Raising a lower bound a few operators at a time: one N=O bond of thionitrous acid with its H–S–N–O dihedral at 90°

Thionitrous acid (HNOS, SMILES SN=O), turned about its S–N bond so that the dihedral H–S–N–O is 90° (from 180°). Bond lengths in Å: N–O 1.20. We keep 4 electrons in 4 localized RHF/6-31G* orbitals, and freeze the other 28. Filled in the mean field: 1 = σ(N–O), 2 = π(N–O). Empty: 3 = π*(N–O), 4 = σ*(N–O).

Let a_p and b_p remove an up and a down electron from orbital p, and E_pq = a_p†a_q + b_p†b_q. Then H = Σ h_pq E_pq + ½ Σ (pq|rs) (E_pq E_rs − δ_qr E_ps) is defined by these rounded integrals, with h_pq = h_qp and (pq|rs) = (qp|rs) = (rs|pq). Any others are set to zero. That can drop small repulsion integrals, apart from their mean field, which we add to h. With that and the rounding, this H is only a model of the active space. Energies are in millihartree.
h11 = −3470, h22 = −2415, h33 = −2042, h44 = −1877, h14 = 115, h23 = 112, h34 = 1
(11|11) = 933, (11|22) = 646, (11|33) = 621, (11|44) = 811, (22|22) = 580, (22|33) = 568, (22|44) = 609, (33|33) = 607, (33|44) = 621, (44|44) = 776
(12|12) = 71, (13|13) = 26, (14|14) = 198, (23|23) = 183, (24|24) = 33, (34|34) = 41
(11|14) = −39, (11|23) = −30, (22|14) = −40, (22|23) = −51, (33|14) = 11, (33|23) = 15, (44|14) = −18, (44|23) = −13
(12|24) = −4, (12|34) = 48, (13|24) = 29, (13|34) = 4, (14|23) = 147

E₀ is the lowest energy of this finite-basis H for N↑ = 2 up and N↓ = 2 down electrons. Write u_p = a_p†a_p and d_p = b_p†b_p for the occupations. ⟨H⟩ is linear in the moments, the expectation values of normal-ordered products, which make up the reduced density matrices (RDMs). As H is real, we can take the state to be real, so that a product and its adjoint have the same moment. We also average every state over exchanging up and down, so that ⟨d1⟩ = ⟨u1⟩ and so on. Minimizing ⟨H⟩ over all values of the moments that meet a chosen set of necessary conditions is a semidefinite program, and gives a lower bound (the variational 2-RDM method, or bootstrap).

The N-representability conditions that we impose are:
- Sum rules: ⟨(N↑ − 2)X⟩ = ⟨(N↓ − 2)X⟩ = 0, where X is 1, a_p†a_q or b_p†b_q.
- Products of occupations have the moments of some probability distribution over determinants. Any other moment has the box bounds ±0.5.
- The square O†O has ⟨O†O⟩ ≥ 0 for every real combination O of the operators in a chosen basis, so that their moment matrix ⟨A†B⟩ is positive semidefinite. It has a block for each way of changing N↑ and N↓, up to exchanging them: a†a (with b†b and 1), a†b, aa, ba, a†a†, a†b†, a and a†. Complete blocks give the P (pair), Q (hole pair) and G (particle–hole) conditions.

This H is small enough to diagonalize, so we do that first. To make a trial state, we take the main kets of the exact lowest state, and optimize and round their amplitudes. This trial state, which we don't normalize, gives an upper bound. In its kets, pq creates the singlet pair a_p†b_q† + a_q†b_p†, and pp creates a_p†b_p†.
ψ = 200|11 22⟩ − 41|11 33⟩ − 12|22 44⟩ − 7|14 23⟩ + 5|11 23⟩ + 5|12 34⟩ + 4|33 44⟩ − 3|11 44⟩ + |14 33⟩
Its energy is U ≈ −7891.268, and its correlation energy, counted from its first ket, is 76. The orbitals hold 1.98, 1.91, 0.09 and 0.02 electrons. By the gap we mean U minus the lower bound, and by a gain or loss a rise or fall of the lower bound. We also solve with complete blocks beforehand, and use that bound and E₀ to judge our progress and decide when to stop.

We start with these operators in the basis:
Complete blocks: aa, ba, a†b†
The bound is then −8027.1.

At each step we look for single operators or small groups that would rule out the current minimizer, and shortlist them, mainly by cheap estimates that use ψ. We try each candidate by solving again, and keep the one that raises the bound most per operator. Those that we show or work through are picked afterwards: the winner, and a sample that favours large gains and violations. Choices are made before rounding, and ties or very near ties are broken arbitrarily. Gains, losses and computed bounds follow from the rounded gaps, so a very small gain or loss shows as zero. Moments, matrix entries, weights and other diagnostics are each rounded from unrounded values, so they can disagree in the last digits, or show as zero when small. Numbers are computed in floating point unless they are called proved. Proved bounds are rounded outwards, and the windows between them come from the printed numbers, as do percentages. By the minimizer we mean the optimal moments, taken near their analytic centre if they aren't unique.

The dual solution is a certificate: it writes ⟨H⟩ as the bound plus nonnegative terms, such as weighted squares. A term's slack is its value in ψ, so the slacks add up to the gap and show where the bound, or ψ, falls short. In a tight certificate, an operator's square can therefore have a large weight only if the operator nearly annihilates ψ. A certificate's split into squares isn't unique, so squares that we quote in different places can come from different splits. If a square averages to −v at the minimizer, forcing it up to zero should raise the bound by about kv²/2, where k is its stiffness. A new operator often gains more than that, since it allows other squares too. One extra solve gives the stiffness of every square: 1/k = gᵀ(∇²Φ)⁻¹g, where g is the gradient of that average with respect to the independent moments, and Φ = −μ Σ log det is the interior-point solver's barrier, summed over the blocks and scalar inequalities, at the central path's point with μ = gap/200.

Step 1. The gap is 135.8. We try 22 candidates, and show 7.
The off-diagonal moments that lower the minimizer's energy most, relative to ψ, are ⟨a1†b2†b3a4⟩ = −0.22 (−0.06 in ψ; coefficient 588 in ⟨H⟩, counting every term with this moment), ⟨a1†a2†a4a3⟩ = 0.22 (0.03 in ψ; coefficient −472 in ⟨H⟩), ⟨a1†b1†b4a4⟩ = −0.22 (−0.06 in ψ; coefficient 396 in ⟨H⟩) and ⟨a2†b2†b3a3⟩ = −0.219 (−0.195 in ψ; coefficient 366 in ⟨H⟩).
add | lowest eigenvector of the enlarged matrix | eigenvalue −v | eigenvector's square in ψ | k | kv²/2 | gain
a1†a2, a2†a1, b1†b2 | 0.7 b1†b2 − 0.6 a1†a2 − 0.3 a2†a1 | −0.0044 | 0.0090 | 11000 | 0.1 | 0.1
a1†a2, b1†b2 | 0.7 a1†a2 − 0.7 b1†b2 | −0.0036 | 0.0046 | 11000 | 0.1 | 0.1
a1†a4, a3†a2, b1†b4, b3†b2 | 0.7 a1†a4 + 0.7 b1†b4 + 0.3 a3†a2 + 0.3 b3†b2 | −0.13 | 0.083 | 6400 | 54 | 61.1
a1†a4, a3†a2, b4†b1 | a1†a4 + 0.2 a3†a2 + 0.2 b4†b1 | −0.046 | 0.057 | 36000 | 38 | 33.4
a3†a4, b3†b4 | 0.7 a3†a4 − 0.7 b3†b4 | −0.0036 | 0.0048 | 11000 | 0.1 | 0.1
a1†b1, a2†b2, a3†b3, a4†b4 | 0.5 a1†b1 + 0.5 a2†b2 + 0.5 a3†b3 + 0.5 a4†b4 | −0.0037 | 0 | 7800 | 0.1 | 0.1
a2†b3, a3†b3, a4†b4 | 0.7 a4†b4 + 0.7 a3†b3 − 0.1 a2†b3 | −0.0037 | 0.0023 | 11000 | 0.1 | 0.1
We keep a1†a4, a3†a2, b1†b4 and b3†b2. The new certificate has a3†a2 in the square of a1†a4 + b1†b4 + 0.2 a3†a2 + 0.2 b3†b2, with weight 511, and its cross terms with a3†a2 supply 200 of the coefficient 588 of ⟨a1†b2†b3a4⟩ in ⟨H⟩.

Step 2. The gap is 74.7. We try 23 candidates, and show 8.
Slack in each block or other part of the certificate, leaving out any that rounds to zero: determinants 1, a†a 14, aa 15, ba 29, a†b† 16.
Terms with most slack, taking at most one from each block: the square of a1†a4 + b1†b4 + 0.2 a3†a2 + 0.2 b3†b2 with weight 511 has 14; the square of a4a2 − 0.57 a3a1 + 0.26 a4a3 + … with weight 352 has 13; the square of b4a4 + 0.19 b1a1 + 0.05 b3a3 + 0.04 b4a1 + … with weight 712 has 12.
(a) The minimizer has ⟨a1†a3†a4a2⟩ = 0.044 (−0.02 in ψ; coefficient −396 in ⟨H⟩), ⟨a2†b2†b3a3⟩ = −0.29 (−0.19 in ψ; coefficient 366 in ⟨H⟩), ⟨u2⟩ = 0.91, ⟨u3⟩ = 0.09, ⟨u4⟩ = 0.03, ⟨u1u4⟩ = 0, ⟨u2u3⟩ = 0 and ⟨a1†b2†b3a4⟩ = −0.09. For O = a2†a3 + 0.9 a1†a4 + 0.4 b3†b2,
⟨O†O⟩ = [⟨u3⟩ − ⟨u2u3⟩] + 0.81[⟨u4⟩ − ⟨u1u4⟩] + 0.16[⟨u2⟩ − ⟨u2u3⟩] − 1.8⟨a1†a3†a4a2⟩ + 0.8⟨a2†b2†b3a3⟩ + 0.72⟨a1†b2†b3a4⟩ = 0.090 + 0.024 + 0.146 − 0.079 − 0.232 − 0.065 = −0.116, against 0.034 in ψ.
Adding a2†a3 would give the enlarged matrix the lowest eigenvalue −0.091, whose eigenvector's square has stiffness 10000, which suggests a gain of 41. It gains 37.9.
(b) For O = b2†b3 + 0.9 b1†b4 + 0.4 a3†a2,
⟨O†O⟩ = [⟨u3⟩ − ⟨u2u3⟩] + 0.81[⟨u4⟩ − ⟨u1u4⟩] + 0.16[⟨u2⟩ − ⟨u2u3⟩] − 1.8⟨a1†a3†a4a2⟩ + 0.8⟨a2†b2†b3a3⟩ + 0.72⟨a1†b2†b3a4⟩ = 0.090 + 0.024 + 0.146 − 0.079 − 0.232 − 0.065 = −0.116, against 0.034 in ψ.
Adding b2†b3 would give eigenvalue −0.091 and stiffness 10000, so we expect 41. It gains 37.9.
(c) The minimizer has ⟨u3d3⟩ = 0.092 (0.04 in ψ), ⟨a1†b3†b1a3⟩ = 0.015 (−0.002 in ψ; coefficient 52 in ⟨H⟩), ⟨u1⟩ = 0.965 (0.991 in ψ), ⟨u3⟩ = 0.095 and ⟨u1d1⟩ = 0.965. For O = a1†b1 + 0.9 a3†b3,
⟨O†O⟩ = [⟨u1⟩ − ⟨u1d1⟩] + 0.81[⟨u3⟩ − ⟨u3d3⟩] − 1.8⟨a1†b3†b1a3⟩ = 0.000 + 0.002 − 0.027 = −0.025, against 0.013 in ψ.
Adding a1†b1 and a3†b3 would give eigenvalue −0.014 and stiffness 11000, so we expect 1.1. They gain 0.9.
Gains from other candidates: a2†a3, b2†b3 and b4†b1 → 60.9; a4†a1 → 25.1; b4†b1 → 25.1; a2†b2, a3†b3 and a4†b4 → 2.1; a2†b2 and a4†b4 → 0.9.
We keep a2†a3, which moves an electron from π*(N–O) to π(N–O). To see why a2†a3 and b3†b2 go together, note that a2†a3|11 33⟩ = b3†b2|11 22⟩. These kets have amplitudes −41 and 200 in ψ, so they cancel in a2†a3 + 0.2 b3†b2. Its square averages to 0.0055 in ψ, against 0.045 for a2†a3 alone. The new certificate has a2†a3 in the square of a1†a4 + 0.99 b1†b4 + 0.58 a2†a3 + 0.27 b3†b2 + …, with weight 547, and its cross terms with a2†a3 supply 172 of the coefficient 366 of ⟨a2†b2†b3a3⟩ in ⟨H⟩.

Step 3. The gap is 36.8. We try 23 candidates, and show 10.
(a) The minimizer has ⟨a1†b1†b4a4⟩ = −0.15 (−0.06 in ψ; coefficient 396 in ⟨H⟩) and ⟨a1†a2†a4a3⟩ = 0.060 (0.034 in ψ; coefficient −472 in ⟨H⟩). For A = b1†b4, B = a2†a3, C = a4†a1 and D = b3†b2,
⟨A†A⟩ = ⟨u4⟩ − ⟨u1u4⟩ = 0.022
⟨A†B⟩ = ⟨a1†b3†b2a4⟩ = 0.0120, ⟨B†B⟩ = ⟨u3⟩ − ⟨u2u3⟩ = 0.044
⟨A†C⟩ = ⟨a1†b1†b4a4⟩ = −0.147, ⟨B†C⟩ = −⟨a1†a2†a4a3⟩ = −0.060, ⟨C†C⟩ = ⟨u1⟩ − ⟨u1u4⟩ = 0.98
⟨A†D⟩ = −⟨a1†a2†a4a3⟩ = −0.060, ⟨B†D⟩ = ⟨a2†b2†b3a3⟩ = −0.199, ⟨C†D⟩ = ⟨a1†b3†b2a4⟩ = 0.01, ⟨D†D⟩ = ⟨u2⟩ − ⟨u2u3⟩ = 0.96
So O = A + 0.9B + 0.2C + 0.2D has ⟨O†O⟩ = −0.018, against 0.019 in ψ.
Adding a4†a1 would give eigenvalue −0.018 and stiffness 58000, so we expect 9.4. It gains 18.7.
(b) The minimizer has ⟨a1†b2†b1a2⟩ = 0.010 (0.003 in ψ; coefficient 142 in ⟨H⟩), ⟨a2†b4†b2a4⟩ = −0.008 (−0.002 in ψ; coefficient 66 in ⟨H⟩), ⟨u4d4⟩ = 0.022 (0.004 in ψ), ⟨u1⟩ = 0.978, ⟨u2⟩ = 0.956, ⟨u4⟩ = 0.022, ⟨u1d1⟩ = 0.978, ⟨u2d2⟩ = 0.954 and ⟨a1†b4†b1a4⟩ = 0.000. For O = a2†b2 + 0.8 a1†b1 − 0.7 a4†b4,
⟨O†O⟩ = [⟨u2⟩ − ⟨u2d2⟩] + 0.64[⟨u1⟩ − ⟨u1d1⟩] + 0.49[⟨u4⟩ − ⟨u4d4⟩] − 1.6⟨a1†b2†b1a2⟩ + 1.4⟨a2†b4†b2a4⟩ + 1.12⟨a1†b4†b1a4⟩ = 0.002 + 0.000 + 0.000 − 0.016 − 0.011 + 0.000 = −0.025, against 0.0092 in ψ.
Adding a1†b1, a2†b2 and a4†b4 would give eigenvalue −0.012 and stiffness 25000, so we expect 1.8. They gain 2.3.
Gains from other candidates: u3 → 3.6; u3, a4†a1 and b4†b1 → 27.0; u4 → 1.5; d1 → 0.6; d2 → 1.1; b4†b1 → 18.5; d4 → 0.7; a1†b1 and a2†b2 → 1.0.
We keep a4†a1, which moves an electron from σ(N–O) to σ*(N–O). Note that b1†b4|22 44⟩ = a4†a1|11 22⟩. These kets have amplitudes −12 and 200 in ψ, so they cancel in b1†b4 + 0.06 a4†a1. Its square averages to 0.0047 in ψ, against 0.0084 for b1†b4 alone. The new certificate has a4†a1 in the square of b1†b4 + 0.25 a2†a3 + 0.17 a1†a4 + 0.09 a4†a1 + …, with weight 1807, and its cross terms with a4†a1 supply 343 of the coefficient 396 of ⟨a1†b1†b4a4⟩ in ⟨H⟩.

Step 4. The gap is 18.13. We try 23 candidates, and show 6.
Off the diagonal, the energy is lowered most by ⟨a1†b2†b3a4⟩ = −0.080 (−0.058 in ψ; coefficient 588 in ⟨H⟩), ⟨a1†b1†b4a4⟩ = −0.087 (−0.061 in ψ; coefficient 396 in ⟨H⟩), ⟨d2a2†a3⟩ = 0.046 (0.024 in ψ; coefficient −204 in ⟨H⟩) and ⟨u2a1†a4⟩ = 0.027 (−0.001 in ψ; coefficient −144 in ⟨H⟩).
The minimizer has ⟨a1†b2†b3a4⟩ = −0.080 (−0.058 in ψ; coefficient 588 in ⟨H⟩) and ⟨a1†b1†b4a4⟩ = −0.087 (−0.061 in ψ; coefficient 396 in ⟨H⟩). For A = a2†a3, B = a1†a4, C = b3†b2 and D = b4†b1,
⟨A†A⟩ = ⟨u3⟩ − ⟨u2u3⟩ = 0.048
⟨A†B⟩ = −⟨a1†a3†a4a2⟩ = 0.0120, ⟨B†B⟩ = ⟨u4⟩ − ⟨u1u4⟩ = 0.015
⟨A†C⟩ = ⟨a2†b2†b3a3⟩ = −0.203, ⟨B†C⟩ = ⟨a1†b2†b3a4⟩ = −0.080, ⟨C†C⟩ = ⟨u2⟩ − ⟨u2u3⟩ = 0.95
⟨A†D⟩ = ⟨a1†b2†b3a4⟩ = −0.080, ⟨B†D⟩ = ⟨a1†b1†b4a4⟩ = −0.087, ⟨C†D⟩ = −⟨a1†a3†a4a2⟩ = 0.01, ⟨D†D⟩ = ⟨u1⟩ − ⟨u1u4⟩ = 0.98
So O = A + 0.9B + 0.3C + 0.2D has ⟨O†O⟩ = −0.021, against 0.013 in ψ.
Adding b4†b1 would give eigenvalue −0.012 and stiffness 130000, so we expect 9.4. It gains 5.69.
Other candidates:
add | eigenvector | −v | in ψ | k | kv²/2 | gain
u2, b2†b3, b4†b1 | 0.6 a2†a3 + 0.5 b2†b3 + 0.4 a1†a4 + 0.4 b1†b4 + … | −0.019 | 0.0049 | 25000 | 4.5 | 7.79
a3†a4, a4†a3, b3†b4 | 0.8 b3†b4 − 0.6 a3†a4 − 0.2 a4†a3 + … | −0.0062 | 0.0058 | 29000 | 0.56 | 0.61
b2†b3 | 0.7 b2†b3 + 0.7 b1†b4 + 0.2 a3†a2 − 0.1 a1†a4 + … | −0.012 | 0.0022 | 120000 | 8.6 | 4.36
d4 | 0.8 a2†a3 + 0.5 a1†a4 + 0.3 d4 + 0.2 b3†b2 + … | −0.0016 | 0.0073 | 160000 | 0.20 | 0.48
a3†b2, a3†b3, a4†b4 | 0.8 a3†b3 + 0.6 a4†b4 − 0.04 a3†b2 | −0.0058 | 0.0028 | 32000 | 0.54 | 0.51
We keep b4†b1, which moves an electron from σ(N–O) to σ*(N–O). The new certificate has b4†b1 in the square of a1†a4 + 0.78 b1†b4 + 0.61 a2†a3 + 0.12 b4†b1 + …, with weight 599, and its cross terms with b4†b1 supply 142 of the coefficient 396 of ⟨a1†b1†b4a4⟩ in ⟨H⟩.

Step 5. The gap is 12.44. We try 23 candidates, and show 6.
Slack by part: determinants 0.5, a†a 1.9, aa 2.3, ba 4.2, a†b† 3.5.
Terms with most slack: the square of b3a2 + b2a3 + 0.33 b3a3 + 0.22 b4a1 + … with weight 106 has 2.0; the square of b1†b4 + 0.85 a1†a4 + 0.66 a2†a3 + 0.23 b3†b2 + … with weight 623 has 1.6.
Off the diagonal, the energy is lowered most by ⟨a1†b1†b4a4⟩ = −0.083 (−0.061 in ψ; coefficient 396 in ⟨H⟩), ⟨d2a2†a3⟩ = 0.048 (0.024 in ψ; coefficient −204 in ⟨H⟩), ⟨a2†b2†b3a3⟩ = −0.208 (−0.195 in ψ; coefficient 366 in ⟨H⟩) and ⟨a1†b2†b3a4⟩ = −0.064 (−0.058 in ψ; coefficient 588 in ⟨H⟩).
add | eigenvector | −v | in ψ | k | kv²/2 | gain
u1, b2†b3, d3 | 0.6 a2†a3 + 0.5 b2†b3 + 0.4 b1†b4 + 0.3 a1†a4 + … | −0.010 | 0.0045 | 37000 | 1.9 | 4.66
u3 | 0.8 a1†a4 + 0.5 b1†b4 + 0.3 u3 + 0.2 a2†a3 + … | −0.0047 | 0.0034 | 140000 | 1.5 | 2.63
d1, b2†b3, d3 | 0.6 b2†b3 + 0.6 a2†a3 + 0.4 b1†b4 + 0.3 a1†a4 + … | −0.010 | 0.0045 | 36000 | 1.8 | 4.67
d3 | 0.8 b1†b4 + 0.5 a1†a4 + 0.3 d3 + 0.2 a2†a3 + … | −0.0047 | 0.0034 | 140000 | 1.5 | 2.64
a3†b2, a3†b3, a4†b4 | 0.8 a3†b3 + 0.6 a4†b4 − 0.04 a3†b2 | −0.0040 | 0.0028 | 50000 | 0.40 | 0.41
a3†b3, a4†b4 | 0.7 a3†b3 + 0.7 a4†b4 | −0.0026 | 0.0026 | 58000 | 0.20 | 0.21
We keep d3, which counts the down electrons in π*(N–O).

Step 6. The gap is 9.80. We try 22 candidates, and show 10.
add | eigenvector | −v | in ψ | k | kv²/2 | gain
1 | 0.8 a2†a3 + 0.4 b1†b4 + 0.4 a1†a4 − 0.05 + … | −0.0024 | 0.0017 | 95000 | 0.27 | 0.58
u1 | 0.8 a2†a3 + 0.4 b1†b4 + 0.3 a1†a4 − 0.05 u1 + … | −0.0026 | 0.0018 | 89000 | 0.30 | 0.61
u2 | 0.8 a2†a3 + 0.4 b1†b4 + 0.4 a1†a4 − 0.05 u2 + … | −0.0025 | 0.0018 | 92000 | 0.29 | 0.59
a3†a1, b2†b4, b3†b1 | b2†b4 + 0.05 a3†a1 − 0.04 b3†b1 + … | −0.00088 | 0.0013 | 210000 | 0.08 | 0.12
d1 | 0.8 a2†a3 + 0.4 a1†a4 + 0.4 b1†b4 − 0.05 d1 + … | −0.0026 | 0.0018 | 88000 | 0.30 | 0.60
d1, b2†b3 | 0.7 b2†b3 + 0.7 a2†a3 + 0.2 a3†a2 + 0.1 b3†b2 + … | −0.0085 | 0.0024 | 70000 | 2.5 | 2.03
d2 | 0.8 a2†a3 + 0.4 b1†b4 + 0.4 a1†a4 − 0.05 d2 + … | −0.0024 | 0.0018 | 92000 | 0.26 | 0.58
b2†b3 | 0.7 a2†a3 + 0.7 b2†b3 + 0.1 a3†a2 + 0.1 b3†b2 + … | −0.0046 | 0.0026 | 40000 | 0.42 | 0.30
a3†b2, a3†b3, a4†b4 | 0.8 a3†b3 + 0.6 a4†b4 − 0.03 a3†b2 | −0.0035 | 0.0026 | 93000 | 0.57 | 0.53
a3†b3, a4†b4 | 0.7 a3†b3 + 0.7 a4†b4 | −0.0025 | 0.0026 | 110000 | 0.34 | 0.33
We keep d1 and b2†b3.

Step 7. The gap is 7.77. We try 22 candidates, and show 7.
Terms with most slack: the square of b3a2 + b2a3 + 0.91 b4a1 + 0.91 b1a4 + … with weight 42 has 1.1; the square of a2†a3 + 0.93 b1†b4 + 0.88 a1†a4 + 0.32 b2†b3 + … with weight 411 has 0.9; the square of a3a2 − 0.21 a4a1 with weight 1110 has 0.9.
Off the diagonal, the energy is lowered most by ⟨a1†b1†b4a4⟩ = −0.075 (−0.061 in ψ; coefficient 396 in ⟨H⟩), ⟨a1†b2†b3a4⟩ = −0.064 (−0.058 in ψ; coefficient 588 in ⟨H⟩), ⟨a1†b2†b4a3⟩ = −0.054 (−0.024 in ψ; coefficient 116 in ⟨H⟩) and ⟨a1†b1†b3a3⟩ = −0.033 (0.000 in ψ; coefficient 52 in ⟨H⟩).
add | eigenvector | −v | in ψ | k | kv²/2 | gain
a1†a3, a2†a4, b1†b3, b3†b1 | 0.7 a2†a4 + 0.6 b1†b3 + 0.5 a1†a3 + 0.05 b3†b1 + … | −0.0042 | 0.0022 | 150000 | 1.3 | 1.22
a1†a3, a2†a4, b2†b4, b4†b2 | 0.7 a1†a3 + 0.6 b2†b4 + 0.5 a2†a4 + 0.05 b4†b2 + … | −0.0042 | 0.0015 | 170000 | 1.5 | 1.46
a1†a3, b2†b4 | 0.7 a1†a3 + 0.7 b2†b4 + 0.05 b1†b4 + … | −0.00036 | 0.0018 | 130000 | 0.01 | 0.01
a1†b1, a2†b2 | 0.7 a1†b1 + 0.7 a2†b2 | −0.0031 | 0.0026 | 130000 | 0.62 | 0.55
a1†b1, a2†b2, a3†b2 | 0.7 a2†b2 + 0.7 a1†b1 + 0.019 a3†b2 | −0.0035 | 0.0023 | 130000 | 0.80 | 0.66
a1†b4, a2†b3, a3†b2, a4†b1 | 0.7 a1†b4 + 0.7 a2†b3 − 0.2 a3†b2 − 0.09 a4†b1 | −0.0079 | 0.0014 | 9500 | 0.30 | 0.35
a3†b3, a4†b4 | 0.7 a4†b4 + 0.7 a3†b3 | −0.0031 | 0.0026 | 130000 | 0.62 | 0.54
We keep a1†a3, a2†a4, b2†b4 and b4†b2. The new certificate has b4†b2 in the square of a1†a3 + 0.87 a2†a4 + 0.7 b2†b4 + 0.08 b4†b2 + …, with weight 213, and its cross terms with b4†b2 supply 29 of the coefficient 66 of ⟨a2†b2†b4a4⟩ in ⟨H⟩.

Step 8. The gap is 6.31. We try 25 candidates, and show 6.
(a) The minimizer has ⟨a1†b2†b1a2⟩ = 0.006 (0.003 in ψ; coefficient 142 in ⟨H⟩). For A = a1†b1 and B = a2†b2,
⟨A†A⟩ = ⟨u1⟩ − ⟨u1d1⟩ = 0.0034
⟨A†B⟩ = −⟨a1†b2†b1a2⟩ = −0.0065, ⟨B†B⟩ = ⟨u2⟩ − ⟨u2d2⟩ = 0.0034
So O = A + B has ⟨O†O⟩ = −0.0062, against 0.0052 in ψ.
Adding a1†b1 and a2†b2 would give eigenvalue −0.0031 and stiffness 130000, so we expect 0.62. They gain 0.55.
(b) The minimizer has ⟨a3†b4†b3a4⟩ = 0.006 (0.003 in ψ; coefficient 82 in ⟨H⟩) and ⟨u3d3⟩ = 0.045 (0.040 in ψ). For A = a3†b3 and B = a4†b4,
⟨A†A⟩ = ⟨u3⟩ − ⟨u3d3⟩ = 0.0034
⟨A†B⟩ = −⟨a3†b4†b3a4⟩ = −0.0063, ⟨B†B⟩ = ⟨u4⟩ − ⟨u4d4⟩ = 0.0034
So O = A + B has ⟨O†O⟩ = −0.0058, against 0.0052 in ψ.
Adding a3†b3 and a4†b4 would give eigenvalue −0.0030 and stiffness 140000, so we expect 0.63. They gain 0.54.
(c) The minimizer has ⟨a1†b2†b4a3⟩ = −0.058 (−0.024 in ψ; coefficient 116 in ⟨H⟩) and ⟨a1†b1†b3a3⟩ = −0.022 (0.000 in ψ; coefficient 52 in ⟨H⟩). For A = a1†a3, B = a2†a4, C = b3†b1 and D = b4†b2,
⟨A†A⟩ = ⟨u3⟩ − ⟨u1u3⟩ = 0.0046
⟨A†B⟩ = −⟨a1†a4†a3a2⟩ = 0, ⟨B†B⟩ = ⟨u4⟩ − ⟨u2u4⟩ = 0.0046
⟨A†C⟩ = ⟨a1†b1†b3a3⟩ = −0.022, ⟨B†C⟩ = ⟨a1†b2†b4a3⟩ = −0.058, ⟨C†C⟩ = ⟨u1⟩ − ⟨u1u3⟩ = 0.95
⟨A†D⟩ = ⟨a1†b2†b4a3⟩ = −0.058, ⟨B†D⟩ = ⟨a2†b2†b4a4⟩ = −0.019, ⟨C†D⟩ = −⟨a1†a4†a3a2⟩ = 0, ⟨D†D⟩ = ⟨u2⟩ − ⟨u2u4⟩ = 0.95
So O = A + B + 0.1C + 0.1D has ⟨O†O⟩ = −0.0032, against 0.012 in ψ.
Adding b3†b1 would give eigenvalue −0.0020 and stiffness 100000, so we expect 0.20. It gains 0.44.
Gains from other candidates: a2†a1 and a3†a4 → 0.04; a3†a1 → 0.07; a2†b3, a3†b2 and a4†b1 → 0.23.
We keep b3†b1, which moves an electron from σ(N–O) to π*(N–O). The new certificate has b3†b1 in the square of a2†a4 + 0.96 a1†a3 + 0.71 b2†b4 + 0.03 b3†b1 + …, with weight 215, and its cross terms with b3†b1 supply 14 of the coefficient 52 of ⟨a1†b1†b3a3⟩ in ⟨H⟩.

Step 9. The gap is 5.87. We try 30 candidates, and show 9.
(a) The minimizer has ⟨a1†b1†b4a4⟩ = −0.079 (−0.061 in ψ; coefficient 396 in ⟨H⟩) and ⟨a1†b2†b4a3⟩ = −0.053 (−0.024 in ψ; coefficient 116 in ⟨H⟩). For A = a1†b4, B = a4†b1 and C = a3†b2,
⟨A†A⟩ = ⟨u4⟩ − ⟨u1d4⟩ = 0.0066
⟨A†B⟩ = −⟨a1†b1†b4a4⟩ = 0.079, ⟨B†B⟩ = ⟨u1⟩ − ⟨u1d4⟩ = 0.99
⟨A†C⟩ = −⟨a1†b2†b4a3⟩ = 0.053, ⟨B†C⟩ = −⟨a1†b3†b4a2⟩ = 0.01, ⟨C†C⟩ = ⟨u2⟩ − ⟨u2d3⟩ = 0.95
So O = A − 0.1B − 0.06C has ⟨O†O⟩ = −0.0021, against 0.0027 in ψ.
Adding a1†b4, a3†b2 and a4†b1 would give eigenvalue −0.0026 and stiffness 140000, so we expect 0.47. They gain 0.50.
(b) The minimizer has ⟨u3u4⟩ = 0.005 (0.002 in ψ) and ⟨a3†b4†b3a4⟩ = 0.0058 (0.0028 in ψ; coefficient 82 in ⟨H⟩). For A = a3†a4 and B = b3†b4,
⟨A†A⟩ = ⟨u4⟩ − ⟨u3u4⟩ = 0.0051
⟨A†B⟩ = ⟨a3†b4†b3a4⟩ = 0.00575, ⟨B†B⟩ = ⟨u4⟩ − ⟨u3u4⟩ = 0.0051
So O = A − B has ⟨O†O⟩ = −0.0013, against 0.010 in ψ.
Adding a3†a4 and b3†b4 would give eigenvalue −0.00067 and stiffness 98000, so we expect 0.02. They gain 0.04, and separately they gain 0.02 and 0.01.
Gains from other candidates: a1†a2 and b1†b2 → 0.04; a1†a2, b1†b2 and b4†b3 → 0.22; a4†a2 → 0.12; b1†b2 and b4†b3 → 0.01; b1†b3 → 0.14; a1†b1 and a2†b2 → 0.26; a3†b3 and a4†b4 → 0.26.
We keep a1†b4, a3†b2 and a4†b1. Note that a1†b4|22 44⟩ = −a4†b1|11 22⟩. These kets have amplitudes −12 and 200 in ψ, so they cancel in a1†b4 − 0.06 a4†b1. Its square averages to 0.00065 in ψ, against 0.0044 for a1†b4 alone. The new certificate has a4†b1 in the square of a1†b4 − 0.08 a4†b1 − 0.03 a3†b2, with weight 436, and its cross terms with a4†b1 supply 67 of the coefficient 396 of ⟨a1†b1†b4a4⟩ in ⟨H⟩.

Step 10. The gap is 5.37. We try 28 candidates.
Slack by part: determinants 0.1, a†a 2.0, a†b 0.1, aa 1.6, ba 0.6, a†b† 1.0.
As a check, we then solve for each operator not yet in block a†a, with these gains: the constant → 0.02; u1 → 0.01; a1†a2 → 0.03; a2†a1 → 0.01; u2 → 0.01; a3†a1 → 0.01; u3 → 0.01; a3†a4 → 0.02; a4†a2 → 0.02; a4†a3 → 0.02; u4 → 0.03; b1†b2 → 0.02; b1†b3 → 0.33; b2†b1 → 0.02; d2 → 0.01; b3†b4 → 0.01; b4†b3 → 0.00; d4 → 0.03.
And for each not yet in block a†b: a1†b1 → 0.01; a1†b2 → 0.00; a1†b3 → 0.00; a2†b1 → 0.00; a2†b2 → 0.00; a2†b3 → 0.07; a2†b4 → 0.00; a3†b1 → 0.00; a3†b3 → 0.00; a3†b4 → 0.00; a4†b2 → 0.00; a4†b3 → 0.00; a4†b4 → 0.03.
The best of these is also the best of our candidates. We keep b1†b3, which moves an electron from π*(N–O) to σ(N–O). Since b1†b3 puts an electron into the nearly full σ(N–O), it nearly annihilates ψ, and its square averages to only 0.0021 there. The new certificate has b1†b3 in the square of a2†a4 + 0.85 a1†a3 + 0.47 b2†b4 + 0.34 b1†b3 + …, with weight 158, and its cross terms with b1†b3 supply 107 of the coefficient 116 of ⟨a1†b4†b2a3⟩ in ⟨H⟩.

Step 11. The gap is 5.04. We try 26 candidates, and show 9.
Terms with most slack: the square of a2†a3 + 0.9 b1†b4 + 0.85 a1†a4 + 0.49 b2†b3 + … with weight 394 has 0.9; the square of a4a2 + 0.37 a3a1 + 0.04 a4a3 + … with weight 493 has 0.8.
add | eigenvector | −v | in ψ | k | kv²/2 | gain
a1†a2 | 0.7 a1†a3 + 0.6 b1†b3 − 0.2 b2†b4 + 0.2 a1†a2 + … | −0.00016 | 0.00090 | 83000 | <0.01 | 0.01
a1†a2, a4†a3, b4†b3 | 0.9 a1†a2 + 0.3 a4†a3 + 0.2 b4†b3 + 0.1 b1†b3 + … | −0.0019 | 0.0017 | 180000 | 0.32 | 0.52
a2†a1, a3†a4, b2†b1 | 0.9 a3†a4 + 0.3 a2†a1 + 0.2 b2†b1 + 0.1 a1†a3 + … | −0.0019 | 0.0020 | 200000 | 0.36 | 0.49
a3†a1 | 0.8 a2†a4 − 0.5 b1†b3 + 0.4 b2†b4 − 0.018 a3†a1 + … | −0.00015 | 0.00045 | 90000 | <0.01 | 0.02
u3 | 0.7 a2†a3 − 0.6 b2†b3 + 0.3 d3 − 0.3 u3 + … | −0.00016 | 0.00094 | 150000 | <0.01 | 0.01
a4†a3, b1†b2, b4†b3 | 0.9 b1†b2 + 0.3 b4†b3 + 0.2 a4†a3 − 0.1 a2†a4 + … | −0.0020 | 0.0017 | 160000 | 0.32 | 0.58
b1†b2 | 0.7 a1†a3 + 0.6 b1†b3 − 0.3 b2†b4 + 0.2 b1†b2 + … | −0.00015 | 0.00083 | 74000 | <0.01 | 0.01
a2†b2 | a1†b4 − 0.2 a2†b2 − 0.07 a4†b1 − 0.04 a3†b2 | −0.00014 | 0.00055 | 82000 | <0.01 | 0.01
a2†b3 | 0.7 a1†b4 − 0.7 a2†b3 + 0.1 a3†b2 − 0.04 a4†b1 | −0.0021 | 0.00023 | 28000 | 0.06 | 0.07
We keep a4†a3, b1†b2 and b4†b3.

At step 9 we also tried adding many operators at once and pruning them, but got no better small group. With 22 operators added, the bound is −7895.73 and the gap is 4.46. We stop here to keep the program small.

To judge what completing one block would gain, we can add up kv²/2 over the negative eigenvectors that it would have at the last minimizer:
block | lowest eigenvalue | Σ kv²/2 | gain
a†a | −0.0021 | 0.21 | 0.71
a†b | −0.0039 | 0.47 | 0.34
a†a† | 0 | 0 | 0.00
Completing every block, which gives all of P, Q and G, would leave a gap of 2.337. Adding the T1 and T2 conditions as well, ⟨O†O + OO†⟩ ≥ 0 for every cubic O, would leave 0.232.

To see which of the first 10 choices still matter, we take each out of the final basis in turn:
operators | gain when added | loss if removed now
a1†a4, a3†a2, b1†b4, b3†b2 | 61.1 | 114.6
a2†a3 | 37.9 | 2.50
a4†a1 | 18.7 | 2.82
b4†b1 | 5.69 | 3.19
d3 | 2.64 | 3.13
d1, b2†b3 | 2.03 | 3.26
a1†a3, a2†a4, b2†b4, b4†b2 | 1.46 | 2.72
b3†b1 | 0.44 | 0.49
a1†b4, a3†b2, a4†b1 | 0.50 | 1.01
b1†b3 | 0.33 | 0.34

Call an orbital full if it holds over 1.5 electrons in ψ, empty if under 0.5, and otherwise half-full. This is what the bound loses when a whole class of operators is taken out of the basis, leaving aside the constant and any linear operators:
takes electrons from | puts them into | operators | loss
empty | full | 9 | 131.2
full | empty | 8 | 131.2
empty | empty | 3 | 3.93
full | full | 2 | 3.32
full, full | – | 5 | 2.10
empty, full | – | 12 | 1.96
empty, empty | – | 5 | 36.3
– | full, full | 4 | 137.8
– | empty, full | 8 | 4.50
– | empty, empty | 4 | 4.79

A cheaper search takes the candidate with the highest score per operator at each step, without trying the others. Let −v be the lowest eigenvalue that the candidate's block would have at the minimizer, and s the average in ψ of that eigenvector's square. From the same start, each score picks up to 14 operators, and stops sooner if it finds no candidate that fits. These are its picks, and the gap after each:
By the violation v: a1†a4, a3†a2, b1†b4 and b3†b2 → 74.7; a2†a3 → 36.8; b4†b1 → 18.29; a4†a1 → 12.44; d3 → 9.80; b2†b3 → 9.50; d1 → 7.77; a1†b4, a2†b3, a3†b2 and a4†b1 → 7.42.
By the relative violation v/(v + s): a1†b1 and a2†b2 → 135.7; a3†a2, a4†a1 and b1†b4 → 103.8; b2†b3 → 67.1; a1†a4 → 32.5; b4†b1 → 20.52; b3†b2 → 12.26; u3 → 9.47; a2†a3 → 9.02; u1 → 7.22; a1†a3 and b1†b3 → 6.97.
By their product v²/(v + s): a1†a4, a3†a2, b1†b4 and b3†b2 → 74.7; a2†a3 → 36.8; b4†b1 → 18.29; a4†a1 → 12.44; d3 → 9.80; d1 and b2†b3 → 7.77; a1†b4, a2†b3, a3†b2 and a4†b1 → 7.42.
By the estimate kv²/2, capped at gap × v/(v + s): a1†a4, a3†a2, b1†b4 and b3†b2 → 74.7; a2†a3 → 36.8; a4†a1 → 18.13; b4†b1 → 12.44; d3 → 9.80; u1 and b2†b3 → 7.78; a1†a3, a2†a4, b2†b4 and b4†b2 → 6.32.
The search above left 6.31 after 14 operators.

The sum-of-squares certificate for the conditions that we chose, rounded to rational numbers and verified in exact arithmetic, proves E₀ ≥ −7895.73. These are some of its main squares:
weight | operator | slack
1121 | b1†b4 + 0.46 a1†a4 + 0.13 a2†a3 + 0.08 b3†b2 + … | 0.36
566 | a1†b4 − 0.07 a4†b1 − 0.03 a3†b2 | 0.13
490 | b1†b2 + 0.37 b4†b3 + 0.1 a4†a3 + 0.04 b1†b3 + … | 0.82
383 | a2†a3 + 0.83 a1†a4 + 0.58 b2†b3 + 0.26 b3†b2 + … | 0.81
178 | a2†b2† + 0.39 a1†b1† + 0.21 a3†b3† − 0.18 a3†b2† + … | 0.11
111 | b4a4 + 0.35 b3a3 + 0.16 b4a1 + 0.16 b1a4 + … | 0.09
Since b1†b4 puts an electron into the nearly full σ(N–O), it nearly annihilates ψ, and its square averages to only 0.0084 there.

With the trial state, we have proved −7895.73 ≤ E₀ ≤ −7891.26, a window of 4.47, or 5.9% of ψ's correlation energy. Our earlier diagonalization gave E₀ ≈ −7891.49, so the lower bound is off by 4.24 and the upper by 0.23.